7 repelling beads joined by 9 springs into two beads bridged by strands of 1, 2, 3 and 3 springs

Classical beads a to g move in three dimensions. Each of the springs ab, ae, bc, bd, bg, cd, ce, cf, fg has the energy r²/2, and each of the 21 pairs of beads adds 1/r³, r being their distance. Springs can cross. Enclose the lowest energy E₀.

Bounds are rounded outwards (lower ones down, upper ones up), the best c down, and energies in other dimensions up. Gaps come from the printed bounds.

For any w > 0, 1/r³ ≥ m(w) − wr²/2 with m = (5/2)(w/3)^(3/5), and equality at w = 3/r⁵. Giving each pair a weight w leaves Σ m(w) plus a quadratic form in the positions, with the matrix Ω = L − L(w), where L is the springs' graph Laplacian and L(w) that of the weights. So Ω ⪰ 0 proves E₀ ≥ Σ m(w).

Equal weights. The degrees are 2, 4, 4, 2, 2, 2, 2, and det(λ − L) = λ(λ − 1)(λ − 3)(λ² − 6λ + 7)(λ² − 8λ + 13). Its lowest nonzero root, 1, must cover the eigenvalue 7w of L(w), so w = 0.1428 (rounded down) and E₀ ≥ 8.44.

Paths. There are 9, 10, 2 pairs at graph distances D = 1, 2, 3. Try w = c/D⁵. By Cauchy–Schwarz a pair's r² is at most D times the sum of r² along a shortest path, so it loads each spring there by c/D⁴, shared equally among such paths. The loads, divided by c, are
ab bg ce cf: 1 + 3/16 + 1/81 = 1.1998
bc: 1 + 2/16 + (2/3)/81 = 1.1332
bd cd: 1 + 2/16 = 1.125
ae fg: 1 + 1/16 + (2/3)/81 = 1.0707
Loads up to 1 keep Ω ⪰ 0, so c ≈ 0.833. The unrounded c gives m ≈ 1.1593, 0.1449, 0.0429 and E₀ ≥ 11.96. Testing Ω directly allows c = 0.8824, for 12.38.

Free weights. E is convex in the Gram matrix of the beads, so its minimum in 6 dimensions is easy to find, and its unrounded distances give the best w, here rounded down.
pairs | D | r | w | m
ab bg ce cf | 1 | 1.340 | 0.694 | 1.03868
ae fg | 1 | 1.297 | 0.817 | 1.14551
bc | 1 | 1.295 | 0.823 | 1.15055
bd cd | 1 | 1.297 | 0.818 | 1.14636
ac be bf cg | 2 | 1.864 | 0.133 | 0.38546
ad de df dg | 2 | 2.191 | 0.0594 | 0.23765
ag ef | 2 | 2.408 | 0.037 | 0.17889
af eg | 3 | 2.735 | 0.0196 | 0.12219
Ω has the diagonal 0.24, 0.705, 0.705, 0.126, 0.24, 0.24, 0.24, and exact elimination finds only the positive pivots 0.240, 0.315, 0.631, 0.0009, 0.0004, 0.003. So E₀ ≥ 12.9836. Weights of 14 digits (<0.01 s) give 12.988997, and with the best of 150 descents in 3D,
12.988997 ≤ E₀ ≤ 12.988998.

Relative to the upper bound, the gap is 35% with equal weights, 7.9% with paths, 4.7% with the best c and under 0.0001% with free weights. The relaxed optimum spans 3 dimensions (numerically), with Σx² = 5.80, 2.52, 2.43 along its principal axes. The best energies found in 1D (22.7420) and in 2D (14.2175) obey the same bound.